# Onsager's bound, improved by the squares of the random-phase approximation: 5 electrons in 4 orbitals of the radical C=NN([O])S

The radical CH₃N₂OS (SMILES C=NN([O])S, with its heavy atoms numbered from the left). Bond lengths in Å: N3–O 1.23. We keep 5 electrons in 4 localized ROHF/6-31G orbitals of the doublet, and freeze the other 42. Filled in the mean field: 1 = σ(N3–O), 2 = π(N3–O). Half filled: 3 = π*(N3–O). Empty: 4 = σ*(N3–O). The exchange integrals (pq|pq) listed below are rounded up, to keep the repulsion positive.

H = Σ h_pq E_pq + ½ Σ (pq|rs) (E_pq E_rs − δ_qr E_ps), where E_pq = a†_p↑ a_q↑ + a†_p↓ a_q↓. It is defined by these rounded integrals, in units of 10 millihartree, with h_pq = h_qp and (pq|rs) = (qp|rs) = (rs|pq). Any others are zero.
h11 = −381, h22 = −275, h33 = −241, h44 = −240, h23 = 12
(11|11) = 87, (11|22) = 59, (11|33) = 58, (11|44) = 79, (22|22) = 56, (22|33) = 49, (22|44) = 58, (33|33) = 58, (33|44) = 59, (44|44) = 77
(12|12) = 6, (13|13) = 3, (14|14) = 21, (23|23) = 15, (24|24) = 4, (34|34) = 4
(11|14) = −2, (11|23) = −4, (22|14) = 5, (22|23) = 4, (33|14) = −9, (33|23) = −10, (44|14) = −3, (44|23) = −4
(12|13) = −1, (12|24) = 2, (12|34) = 4, (13|24) = 2, (13|34) = −2, (14|23) = 13

Proved bounds are rounded outwards, the gaps between them come from the printed numbers, and a number after “at most” is rounded up. Means, estimates and other approximate numbers below are rounded one at a time, so a list of them can miss its exact total in the last digit, and one that shows as zero may just be small. The bounds and gains that are used to compare choices come from unrounded coefficients, so a proof with rounded ones can differ from them. Choices that are combined are tuned again together, so their gains do not simply add.

The aim is to bound the lowest energy E of 5 electrons from below, by writing H as nonnegative operators plus a one-electron operator. Write E12 for E_pq with p = 1 and q = 2, n1 = E11, T12 = E12 + E21 and |A|² = A†A.

## The repulsion as a sum of squares

Measure the densities from their mean-field values: δn1 = n1 − 2, δn2 = n2 − 2, δn3 = n3 − 1 and δn4 = n4. Let X_pq be δn_p for p = q and T_pq for p < q, and W = ½ Σ (pq|rs) X_pq X_rs, summed over p ≤ q and r ≤ s. Then H − W = Σ h_pq E_pq + J − S. Here J is the mean field's Hartree potential less its Hartree energy, and S = ½ Σ (pr|rq) E_pq is the self-interaction:
J = −765 + 350 n1 + 279 n2 + 272 n3 + 333 n4 − 3 T14 − 10 T23
S = 58.5 n1 + 40.5 n2 + 40 n3 + 53 n4 − 2.5 T14 − 3.5 T23

Completing the square in each X in turn (a Cholesky factorization) writes W as a sum of squares of Hermitian operators, whose weights are all positive: δn1 44, δn2 8.0, δn3 6.7, δn4 1.5, T12 3.0, T13 1.4, T14 4.3, T23 1.1, T24 0.71, T34 0.33. Dropping W, as Onsager did, leaves
H ≥ −765 − 89.5 n1 − 36.5 n2 − 9 n3 + 40 n4 − 0.5 T14 + 5.5 T23
A one-electron operator is least when the lowest eigenvectors of its matrix are filled with two electrons each. Its eigenvalues, rounded down, are −89.51, −37.56, −7.95 and 40, so E ≥ −765 − 2·89.51 − 2·37.56 − 7.95 = −1027.09. Here and below, weights and slacks are shown rounded, but the weights' signs and the bounds on the eigenvalues were checked in exact arithmetic.

## A trial state

H is small enough to diagonalize numerically, so we use the ground state and its energy to choose a short trial state, allowing up to seven configurations and 26 determinants in all. For an upper bound, mix these configurations, where |22↑0⟩ means a†_1↑ a†_1↓ a†_2↑ a†_2↓ a†_3↑ acting on the vacuum, and so on:
φ1 = |22↑0⟩
φ2 = |02↑2⟩
φ3 = |↑↑2↓⟩ − |↓↑2↑⟩
φ4 = |↑2↑↓⟩ − |↑2↓↑⟩
φ5 = |20↑2⟩
φ6 = |0↑22⟩
The determinant |22↑0⟩ has the energy −2·381 − 2·275 − 241 + 87 + 56 + 4·59 + 2·58 + 2·49 − 2·6 − 3 − 15 = −990. By the Slater–Condon rules, the lower triangle of ⟨φi|H + 990|φj⟩ is
φ1: 0
φ2: 21, 273
φ3: 24, 22, 384
φ4: 5, 0, 3, 258
φ5: 4, 6, −6, 2, 172
φ6: 0, 2, 30, 15, 1, 311
Take ψ = 100 φ1 − 7 φ2 − 6 φ3 − 2 φ4 − 2 φ5 + φ6. Then ⟨ψ|H + 990|ψ⟩ = −31060 and ⟨ψ|ψ⟩ = 10134, so E ≤ −990 − 31060/10134 ≤ −993.06.

## Where the slack is

Dropping W treats every X as if it could stay at zero. But in |22↑0⟩ a transition density T_ia, from an orbital i to an emptier orbital a, has ⟨T_ia²⟩ = n_i − n_a, so the loss should be near ½ Σ (n_i − n_a)(ia|ia) = 0.5·3 + 21 + 0.5·15 + 4 + 0.5·4 = 36. The bounds are in fact about 34.03 apart, of which ⟨W⟩ in ψ is 30.40, and 3.62 is the one-electron operator's mean in ψ above its minimum. Rounding accounts for the remaining 0.01.

## Squares that nearly vanish on the ground state

The de-excitation E_ia gives zero on the mean-field state, so a square built around it wastes little. With a little T_ia added, w E_ia + c T_ia = (w + c) E_ia + c E_ai has the form of an annihilation operator of the random-phase approximation. For any C = Σ c_pq X_pq and w > 0,
|w E_ia + C|²/w = w E_ai E_ia + ½ (T_ia C + C T_ia) + C²/w + ½ [E_ai − E_ia, C].
The two middle terms come out of W. The commutator is a one-electron operator, by [E_pq, E_rs] = δ_qr E_ps − δ_ps E_rq. The first term has to be paid for by the gap between the two orbitals' levels, which are the coefficients of n_i and n_a in the bound on H above. The operator E_ai E_ia is at most 2, and vanishes if a is empty or i is full, so for any split w = u + v with u, v ≥ 0,
2u (2 − n_i) + 2v n_a − w E_ai E_ia ≥ 0.
Subtracting this from H raises level i by 2u and lowers level a by 2v. For an estimate take C = c T_ia alone. It uses up the term ½ K T_ia² of W, where K = (ia|ia), when c + c²/w = K/2, and its commutator c (n_a − n_i) then gains c for each electron that i has more than a. The levels meet when 2w + 2c reaches their gap Δ, which gives c = KΔ/(2K + 2Δ).

| excitation i → a | K | Δ | c | w | estimated gain |
| --- | --- | --- | --- | --- | --- |
| 1 → 3 | 3 | 80.5 | 1.446 | 38.8 | 1.4 |
| 1 → 4 | 21 | 129.5 | 9.03 | 55.7 | 18.1 |
| 2 → 3 | 15 | 27.5 | 4.9 | 8.9 | 4.9 |
| 2 → 4 | 4 | 76.5 | 1.901 | 36.3 | 3.8 |
| 3 → 4 | 4 | 49 | 1.8 | 22.7 | 1.8 |

Excitations that share an orbital have to share its distance from the Fermi level, so begin with the best set that share none, leaving out any that gains under a tenth as much as the largest. That is 1 → 4 and 2 → 3, for an estimated gain of 23.0. Once T_ia² is used up, W can stay positive only if its other terms with T_ia go too. So each further X_pq enters C with about (ia|pq)/(1 + 2c/w), less whatever any other squares already take of that coupling. Since all the levels have to fit around one Fermi level, we take w and its split into u and v from a numerical optimization of every coefficient, and then tune them to suit this rule for C.

For 1 → 4 take u = 34 and v = 18:
136 − 68 n1 + 36 n4 − 52 E41E14 ≥ 0
|52 E14 + C14|²/52 ≥ 0, with C14 = 8.92 T14 − 1.3 δn1 + 3.6 δn2 − 6.2 δn3 − 2 δn4 + 8.81 T23
½ [E41 − E14, C14] = −8.92 n1 + 8.92 n4 + 0.35 T14

For 2 → 3 take u = 6.2 and v = 0:
24.8 − 12.4 n2 − 6.2 E32E23 ≥ 0
|6.2 E23 + C23|²/6.2 ≥ 0, with C23 = 3.74 T23 − 1.6 δn1 + 1.3 δn2 − 3.6 δn3 − 1.5 δn4 + 0.53 T14
½ [E32 − E23, C23] = −3.74 n2 + 3.74 n3 + 2.45 T23

Subtract all these nonnegative operators from H. An exact Cholesky factorization confirms that what remains of W is still a sum of squares. Its terms in the T_ia² are roughly
1.5 T13² + 0.0046 T14² + 0.011 T23² + 2.0 T24² + 2.0 T34²
Dropping it leaves
H ≥ −925.8 − 12.58 n1 − 20.36 n2 − 12.74 n3 − 4.92 n4 − 0.85 T14 + 3.05 T23
Its eigenvalues, rounded down, are −21.44, −12.68, −11.67 and −4.83, so E ≥ −925.8 − 2·21.44 − 2·12.68 − 11.67 = −1005.71.

The lower bound is at most 12.65 below the upper bound. Evaluating each nonnegative part in ψ shows where that slack lies.

| part | slack |
| --- | --- |
| the bound on E41E14 | 0.60 |
| the square for 1 → 4 | 0.77 |
| the bound on E32E23 | 0.05 |
| the square for 2 → 3 | 2.21 |
| what remains of W | 7.56 |
| the one-electron part | 1.46 |

## What to add next

- A square for another excitation takes its exchange integral out of W, but competes for the same gaps.
- The bound on E_ai E_ia is loose when both electrons have moved from i to a. Squares of pair operators can put that slack to use. A plain square leaves a loss of K − 2c = K²/(K + Δ), which is roughly twice the pair's true correlation energy, so they should win back about half of that.
- Any sum q of the δn is an integer, so q(q + 1) ≥ 0 and q(q − 1) ≥ 0. Subtracting a multiple of the first spends some of W to lower those orbitals' levels, and of the second to raise them, which can leave more room for u and v.
- A leftover term in T_ia lets the one-electron part mix i and a without paying any repulsion. Centring the squares on another density adds that density's potential, which can cancel the term.

With every coefficient optimized numerically, the inequalities used so far would give about −1005.52. The table has a selection of candidates. The last column is how much each candidate would add to that, optimized in the same way (computed, not proved).

| candidate | evidence | gain |
| --- | --- | --- |
| a square for 1 → 3 | what remains of W's T13² term is 1.5 in ψ, and level 3 is now 0.2 below level 1 | 0.81 |
| a square for 2 → 4 | what remains of W's T24² term is 3.8 in ψ, and level 4 is now 15.4 above level 2 | 2.56 |
| a square for 3 → 4 | what remains of W's T34² term is 2.0 in ψ, and level 4 is now 7.8 above level 3 | 1.84 |
| pair squares for 1 → 4 | ½ K²/(K + Δ) ≈ 1.47 | 1.16 |
| a downward shift of levels 1 and 4 | now at −12.6 and −4.9 | 0.00 |
| an upward shift of levels 1 and 4 | now at −12.6 and −4.9 | 0.00 |
| a downward shift of level 3 | now at −12.7 | 0.00 |
| an upward shift of level 3 | now at −12.7 | 0.12 |
| new centres | T23 has the coefficient 3.1, and level 3 is now 7.6 above level 2 | 1.59 |

Go through the best candidates in order of gain, keeping each that still adds enough to those already kept, up to three now and two more in a second and last round. What counts as enough is set afresh in each round, from its best gain and the distance to the upper bound. Take a square for 2 → 4, a square for 3 → 4 and new centres, for a bound of about −999.93.

After that the others would add: a square for 1 → 3, 0.51; pair squares for 1 → 4, 1.30; a downward shift of levels 1 and 4, 0.00; an upward shift of levels 1 and 4, 0.00; a downward shift of level 3, 0.00; an upward shift of level 3, 0.10.

Take pair squares for 1 → 4 as well, for a bound of about −998.63.

## The improved proof

Start again from Onsager's form of H, with new weights and with operators D in place of the C. The weights are found as before, and the D follow the same rule as the C. With that rule and the rounding, the proof can fall short of the optimized bound.

With the pair operator P_p = a_p↓ a_p↑, the bound on E_ai E_ia still holds after subtracting 2u |P_i†|² + 2v |P_a|². Put in their place 2u |P_i† + t P_a†|² + 2v |P_a + t P_i|², which nearly vanish if −t is near the amplitude for moving the pair from i to a. Since 2 (P_a†P_i + P_i†P_a) = T_ia² − 2 E_ai E_ia + n_a − n_i, 2|P_i|² ≤ n_i and 2|P_a†|² ≤ 2 − n_a, that gives
2u (2 − n_i) + 2v n_a + ½ s (T_ia² + n_a − n_i) + u t² (2 − n_a) + v t² n_i − w E_ai E_ia ≥ 0,
where s = 2 (u + v) t and w = u + v + s. We round u t² and v t² up.

For 1 → 4 take u = 34.6, v = 5.7 and s = 7.6, so that t ≈ 0.09:
139.02 − 72.94 n1 + 14.89 n4 + 3.8 T14² − 47.9 E41E14 ≥ 0
|47.9 E14 + D14|²/47.9 ≥ 0, with D14 = 5.88 T14 − 1.3 δn1 + 3.8 δn2 − 6.6 δn3 − 2.1 δn4 + 9.02 T23
½ [E41 − E14, D14] = −5.88 n1 + 5.88 n4 + 0.4 T14

For 2 → 3 take u = 10.4 and v = 0:
41.6 − 20.8 n2 − 10.4 E32E23 ≥ 0
|10.4 E23 + D23|²/10.4 ≥ 0, with D23 = 4.14 T23 − 2 δn1 + 1.4 δn2 − 4.2 δn3 − 1.8 δn4 + 0.98 T14
½ [E32 − E23, D23] = −4.14 n2 + 4.14 n3 + 2.8 T23

For 2 → 4 take u = 0 and v = 7.6:
15.2 n4 − 7.6 E42E24 ≥ 0
|7.6 E24 + D24|²/7.6 ≥ 0, with D24 = 1.64 T24 + 1.4 T12 + 1.4 T13
½ [E42 − E24, D24] = −1.64 n2 + 1.64 n4 + 0.7 T14

For 3 → 4 take u = 0 and v = 5.4:
10.8 n4 − 5.4 E43E34 ≥ 0
|5.4 E34 + D34|²/5.4 ≥ 0, with D34 = 1.55 T34 + 2.5 T12 − 1.3 T13
½ [E43 − E34, D34] = −1.55 n3 + 1.55 n4 − 0.65 T14

To recentre, replace each X by X − x in the D and in what remains of W, and each E_ia in its square by E_ia − x_ia/2. These squares stay nonnegative, and the commutators don't change. The x are tuned numerically along with the weights, and x_ia tends to have the opposite sign to the leftover coefficient of T_ia:
−0.02 for δn1, −0.06 for δn2, 0.06 for δn3, 0.1 for T14, −0.16 for T23
The old squares minus the new ones is linear in the X, and joins the one-electron part. It is Σ (pq|rs) x_pq (X_rs − ½ x_rs) + ½ Σ (w − 2s) x_ia (T_ia − ½ x_ia). That comes to
5.79369 − 1.36 n1 − 1.74 n2 + 0.08 n3 − 1.18 n4 + 0.855 T14 − 2.692 T23

Subtract all these nonnegative operators from H. An exact Cholesky factorization confirms that what remains of W is still a sum of squares. Its terms in the T_ia² are roughly
0.93 T13² + 0.0059 T14² + 0.013 T23² + 0.0061 T24² + 0.0051 T34²
Dropping it leaves
H ≥ −939.82631 − 12.04 n1 − 11.66 n2 − 11.51 n3 − 11.14 n4 − 0.095 T14 + 0.008 T23
Its eigenvalues, rounded down, are −12.05, −11.67, −11.51 and −11.14, so E ≥ −939.82631 − 2·12.05 − 2·11.67 − 11.51 = −998.77631.

The lower bound is at most 5.72 below the upper bound. Evaluating each nonnegative part in ψ shows where that slack lies.

| part | slack |
| --- | --- |
| the bound on E41E14 | 0.14 |
| the square for 1 → 4 | 0.27 |
| the bound on E32E23 | 0.09 |
| the square for 2 → 3 | 1.86 |
| the bound on E42E24 | 0.25 |
| the square for 2 → 4 | 1.08 |
| the bound on E43E34 | 0.16 |
| the square for 3 → 4 | 0.65 |
| what remains of W | 1.16 |
| the one-electron part | 0.05 |
| rounding of the total and of the rows above | 0.01 |

## Result

So, rounding outwards, −998.78 ≤ E ≤ −993.06 is proved for this Hamiltonian. The window is 5.72 wide (about 57 millihartree), against the 3.06 by which the upper bound lies below the mean-field determinant. Diagonalizing in floating point gives E ≈ −993.13, which isn't part of the proof.

# The same method for 5 electrons in 4 orbitals of the radical cation of azomethane

C₂H₆N₂⁺, the radical cation of azomethane (SMILES C/N=N/C, with its heavy atoms numbered from the left). Bond lengths in Å: C1–N2 1.38; N2–N3 1.18. We keep 5 electrons in 4 localized ROHF/6-31G orbitals of the doublet, and freeze the other 26. Filled in the mean field: 1 = σ(C1–N2), 2 = π(N2–N3). Half filled: 3 = π*(N2–N3). Empty: 4 = σ*(C1–N2).

H = Σ h_pq E_pq + ½ Σ (pq|rs) (E_pq E_rs − δ_qr E_ps), where E_pq = a†_p↑ a_q↑ + a†_p↓ a_q↓. It is defined by these rounded integrals, in millihartree, with h_pq = h_qp and (pq|rs) = (qp|rs) = (rs|pq). Any others are zero.
h11 = −3338, h22 = −2742, h33 = −2390, h44 = −1939, h12 = −46, h13 = 34, h14 = 348, h23 = −258, h24 = 94, h34 = 38
(11|11) = 778, (11|22) = 450, (11|33) = 449, (11|44) = 663, (22|22) = 550, (22|33) = 517, (22|44) = 393, (33|33) = 503, (33|44) = 391, (44|44) = 663
(12|12) = 36, (13|13) = 47, (14|14) = 143, (23|23) = 177, (24|24) = 21, (34|34) = 25
(11|12) = 28, (11|13) = 9, (11|14) = −104, (11|23) = 148, (11|24) = −15, (11|34) = 16, (22|12) = −15, (22|13) = −18, (22|14) = −85, (22|24) = −27, (22|34) = −35, (33|12) = −18, (33|13) = −22, (33|14) = −82, (33|24) = −18, (33|34) = −27, (44|12) = 42, (44|13) = 34, (44|14) = −16, (44|23) = 112, (44|24) = −5, (44|34) = 27
(12|13) = 39, (12|14) = 12, (12|23) = −15, (12|24) = −5, (12|34) = −5, (13|14) = 23, (13|23) = −31, (13|24) = −3, (13|34) = −7, (14|23) = −40, (14|24) = 33, (14|34) = 33, (23|24) = −22, (23|34) = 12, (24|34) = 18

The aim is to bound the lowest energy E of 5 electrons from below, by writing H as nonnegative operators plus a one-electron operator.

## The repulsion as a sum of squares

Measure the densities from their mean-field values: δn1 = n1 − 2, δn2 = n2 − 2, δn3 = n3 − 1 and δn4 = n4. Then H − W = Σ h_pq E_pq + J − S.
J = −6639.5 + 2905 n1 + 2517 n2 + 2435 n3 + 2503 n4 + 8 T12 − 40 T13 − 460 T14 + 296 T23 − 102 T24 − 65 T34
S = 502 n1 + 392 n2 + 376 n3 + 426 n4 + 7.5 T12 + 2.5 T13 − 66 T14 + 28.5 T23 − 4 T24 + 0.5 T34

Completing the square in each X in turn (a Cholesky factorization) writes W as a sum of squares of Hermitian operators, whose weights are all positive: δn1 389, δn2 145, δn3 7.7, δn4 49, T12 13, T13 1.7, T14 34, T23 33, T24 1.1, T34 0.37. Dropping W, as Onsager did, leaves
H ≥ −6639.5 − 935 n1 − 617 n2 − 331 n3 + 138 n4 − 45.5 T12 − 8.5 T13 − 46 T14 + 9.5 T23 − 4 T24 − 27.5 T34
Its eigenvalues, rounded down, are −943.5, −611.1, −332.1 and 141.5, so E ≥ −6639.5 − 2·943.5 − 2·611.1 − 332.1 = −10080.8.

## A trial state

H is small enough to diagonalize numerically, so we use the ground state and its energy to choose a short trial state, allowing up to seven configurations and 26 determinants in all. For an upper bound, mix these configurations, where |22↑0⟩ means a†_1↑ a†_1↓ a†_2↑ a†_2↓ a†_3↑ acting on the vacuum, and so on:
φ1 = |22↑0⟩
φ2 = |02↑2⟩
φ3 = |↑↑2↓⟩ − |↓↑2↑⟩
φ4 = |↑↓↑2⟩ − |↓↑↑2⟩
φ5 = |↑202⟩
φ6 = |202↑⟩
φ7 = |022↑⟩
The determinant |22↑0⟩ has the energy −2·3338 − 2·2742 − 2390 + 778 + 550 + 4·450 + 2·449 + 2·517 − 2·36 − 47 − 177 = −9786. By the Slater–Condon rules, the lower triangle of ⟨φi|H + 9786|φj⟩ is
φ1: 0
φ2: 143, 2391
φ3: −77, −75, 3151
φ4: −66, −25, 49, 4292
φ5: −33, 48, −12, −18, 1876
φ6: 22, 0, −47, −30, 0, 1314
φ7: −23, 10, 9, 7, 7, 36, 1872
Take ψ = 100 φ1 − 6 φ2 + 2 φ3 + φ4 + 2 φ5 − 2 φ6 + φ7. Then ⟨ψ|H + 9786|ψ⟩ = −123310 and ⟨ψ|ψ⟩ = 10055, so E ≤ −9786 − 123310/10055 ≤ −9798.2.

## Where the slack is

Dropping W treats every X as if it could stay at zero. But in |22↑0⟩ a transition density T_ia, from an orbital i to an emptier orbital a, has ⟨T_ia²⟩ = n_i − n_a, so the loss should be near ½ Σ (n_i − n_a)(ia|ia) = 0.5·47 + 143 + 0.5·177 + 21 + 0.5·25 = 288.5. The bounds are in fact about 282.6 apart, of which ⟨W⟩ in ψ is 265.8, and 16.7 is the one-electron operator's mean in ψ above its minimum. Rounding accounts for the remaining 0.1.

## Squares that nearly vanish on the ground state

| excitation i → a | K | Δ | c | w | estimated gain |
| --- | --- | --- | --- | --- | --- |
| 1 → 3 | 47 | 604 | 22 | 280 | 22 |
| 1 → 4 | 143 | 1073 | 63.1 | 473 | 126 |
| 2 → 3 | 177 | 286 | 55 | 88 | 55 |
| 2 → 4 | 21 | 755 | 10.2 | 367 | 20 |
| 3 → 4 | 25 | 469 | 12 | 223 | 12 |

Excitations that share an orbital have to share its distance from the Fermi level, so begin with the best set that share none, leaving out any that gains under a tenth as much as the largest. That is 1 → 4 and 2 → 3, for an estimated gain of 181. Once T_ia² is used up, W can stay positive only if its other terms with T_ia go too. So each further X_pq enters C with about (ia|pq)/(1 + 2c/w), less whatever any other squares already take of that coupling.

For 1 → 4 take u = 220 and v = 120:
880 − 440 n1 + 240 n4 − 340 E41E14 ≥ 0
|340 E14 + C14|²/340 ≥ 0, with C14 = 60.5 T14 − 73.7 δn1 − 62.9 δn2 − 60.6 δn3 − 9.4 δn4 + 8.5 T12 + 16.3 T13 − 24.9 T23 + 23.9 T24 + 24.7 T34
½ [E41 − E14, C14] = −60.5 n1 + 60.5 n4 − 11.95 T12 − 12.35 T13 − 32.15 T14 + 4.25 T24 + 8.15 T34

For 2 → 3 take u = 68 and v = 0:
272 − 136 n2 − 68 E32E23 ≥ 0
|68 E23 + C23|²/68 ≥ 0, with C23 = 49.9 T23 + 55.6 δn1 − 3.7 δn2 − 3.6 δn3 + 44.8 δn4 − 5.6 T12 − 11.6 T13 − 2.5 T14 − 7.5 T24 + 6.3 T34
½ [E32 − E23, C23] = −49.9 n2 + 49.9 n3 + 5.8 T12 − 2.8 T13 − 0.05 T23 − 3.15 T24 − 3.75 T34

Subtract all these nonnegative operators from H. An exact Cholesky factorization confirms that what remains of W is still a sum of squares. Its terms in the T_ia² are roughly
21 T13² + 0.14 T14² + 0.16 T23² + 8.0 T24² + 10 T34²
Dropping it leaves
H ≥ −7791.5 − 434.5 n1 − 431.1 n2 − 380.9 n3 − 162.5 n4 − 39.35 T12 + 6.65 T13 − 13.85 T14 + 9.55 T23 − 5.1 T24 − 31.9 T34
Its eigenvalues, rounded down, are −473.9, −394.6, −383.5 and −157.1, so E ≥ −7791.5 − 2·473.9 − 2·394.6 − 383.5 = −9912.

The lower bound is at most 113.8 below the upper bound.

| part | slack |
| --- | --- |
| the bound on E41E14 | 3.0 |
| the square for 1 → 4 | 11.3 |
| the bound on E32E23 | 0.1 |
| the square for 2 → 3 | 40.0 |
| what remains of W | 48.3 |
| the one-electron part | 11.1 |

## What to add next

With every coefficient optimized numerically, the inequalities used so far would give about −9910.5. The table has a selection of candidates. The last column is how much each candidate would add to that, optimized in the same way (computed, not proved).

| candidate | evidence | gain |
| --- | --- | --- |
| a square for 1 → 3 | what remains of W's T13² term is 21 in ψ, and level 3 is now 54 above level 1 | 13.2 |
| a square for 2 → 4 | what remains of W's T24² term is 16 in ψ, and level 4 is now 269 above level 2 | 8.8 |
| a square for 3 → 4 | what remains of W's T34² term is 10 in ψ, and level 4 is now 218 above level 3 | 9.7 |
| pair squares for 1 → 4 | ½ K²/(K + Δ) ≈ 8.4 | 9.9 |
| an upward shift of levels 1 and 4 | now at −435 and −163 | 0.0 |
| a downward shift of level 2 | now at −431 | 0.3 |
| a downward shift of level 3 | now at −381 | 0.0 |
| an upward shift of level 3 | now at −381 | 0.2 |
| new centres | T34 has the coefficient −32, and level 4 is now 218 above level 3 | 5.4 |

Take a square for 1 → 3, pair squares for 1 → 4 and a square for 3 → 4, for a bound of about −9875.5.

After that the others would add: a square for 2 → 4, 9.5; an upward shift of levels 1 and 4, 0.0; a downward shift of level 2, 0.3; a downward shift of level 3, 0.0; an upward shift of level 3, 0.2; new centres, 5.8.

Take a square for 2 → 4 as well, for a bound of about −9866.0.

## The improved proof

Start again from Onsager's form of H, with new weights and with operators D in place of the C.

For 1 → 4 take u = 110, v = 90 and s = 55, so that t ≈ 0.14:
444.2 − 245.7 n1 + 205.4 n4 + 27.5 T14² − 255 E41E14 ≥ 0
|255 E14 + D14|²/255 ≥ 0, with D14 = 37.7 T14 − 79 δn1 − 63 δn2 − 62 δn3 − 12 δn4 + 9 T12 + 15.6 T13 − 24 T23 + 21.4 T24 + 22.8 T34
½ [E41 − E14, D14] = −37.7 n1 + 37.7 n4 − 10.7 T12 − 11.4 T13 − 33.5 T14 + 4.5 T24 + 7.8 T34

For 2 → 3 take u = 70 and v = 0:
280 − 140 n2 − 70 E32E23 ≥ 0
|70 E23 + D23|²/70 ≥ 0, with D23 = 49.4 T23 + 56 δn1 − 6 δn2 − 6 δn3 + 47 δn4 − 4 T12 − 7.7 T13 − 3.3 T14 − 4.8 T24 + 5.2 T34
½ [E32 − E23, D23] = −49.4 n2 + 49.4 n3 + 3.85 T12 − 2 T13 − 2.6 T24 − 2.4 T34

For 1 → 3 take u = 57 and v = 0:
228 − 114 n1 − 57 E31E13 ≥ 0
|57 E13 + D13|²/57 ≥ 0, with D13 = 16.5 T13 + 21 δn1 − 9 δn2 − 11 δn3 + 30 δn4 + 23 T12 + 1.7 T14 − 6.2 T23 − 1.8 T24 − 2.9 T34
½ [E31 − E13, D13] = −16.5 n1 + 16.5 n3 + 3.1 T12 + 16 T13 + 1.45 T14 + 11.5 T23 + 0.85 T34

For 3 → 4 take u = 0 and v = 50:
100 n4 − 50 E43E34 ≥ 0
|50 E34 + D34|²/50 ≥ 0, with D34 = 7.5 T34 + 17 δn1 − 15 δn2 − 11 δn3 + 19 δn4 − 2 T12 − 2.5 T13 + 2.2 T14 + 3.7 T23 + 4.3 T24
½ [E43 − E34, D34] = −7.5 n3 + 7.5 n4 − 1.1 T13 − 1.25 T14 − 2.15 T23 + 1.85 T24 − 15 T34

For 2 → 4 take u = 0 and v = 40:
80 n4 − 40 E42E24 ≥ 0
|40 E24 + D24|²/40 ≥ 0, with D24 = 6.7 T24 + 3 δn1 − 11 δn2 − 5 δn3 + 2 δn4 − 4 T12 − 2.5 T13 + 3.4 T14 − 5.5 T23 + 6.8 T34
½ [E42 − E24, D24] = −6.7 n2 + 6.7 n4 − 1.7 T12 − 2 T14 − 3.4 T23 − 6.5 T24 − 2.75 T34

Subtract all these nonnegative operators from H. An exact Cholesky factorization confirms that what remains of W is still a sum of squares. Its terms in the T_ia² are roughly
0.14 T13² + 0.13 T14² + 0.27 T23² + 0.13 T24² + 0.15 T34²
Dropping it leaves
H ≥ −7591.7 − 521.1 n1 − 420.9 n2 − 389.4 n3 − 299.3 n4 − 40.05 T12 − 10 T13 − 10.7 T14 + 3.55 T23 − 1.25 T24 − 16 T34
Its eigenvalues, rounded down, are −536.2, −409.6, −388.9 and −296.2, so E ≥ −7591.7 − 2·536.2 − 2·409.6 − 388.9 = −9872.2.

The lower bound is at most 74.0 below the upper bound.

| part | slack |
| --- | --- |
| the bound on E41E14 | 3.0 |
| the square for 1 → 4 | 8.0 |
| the bound on E32E23 | 0.1 |
| the square for 2 → 3 | 36.2 |
| the bound on E31E13 | 0.7 |
| the square for 1 → 3 | 6.2 |
| the bound on E43E34 | 0.7 |
| the square for 3 → 4 | 2.7 |
| the bound on E42E24 | 0.7 |
| the square for 2 → 4 | 4.5 |
| what remains of W | 1.8 |
| the one-electron part | 9.3 |
| rounding of the total and of the rows above | 0.1 |

## Result

So −9872.2 ≤ E ≤ −9798.2 is proved for this Hamiltonian. The window is 74.0 millihartree wide, against the 12.2 by which the upper bound lies below the mean-field determinant. Diagonalizing in floating point gives E ≈ −9799.2, which isn't part of the proof.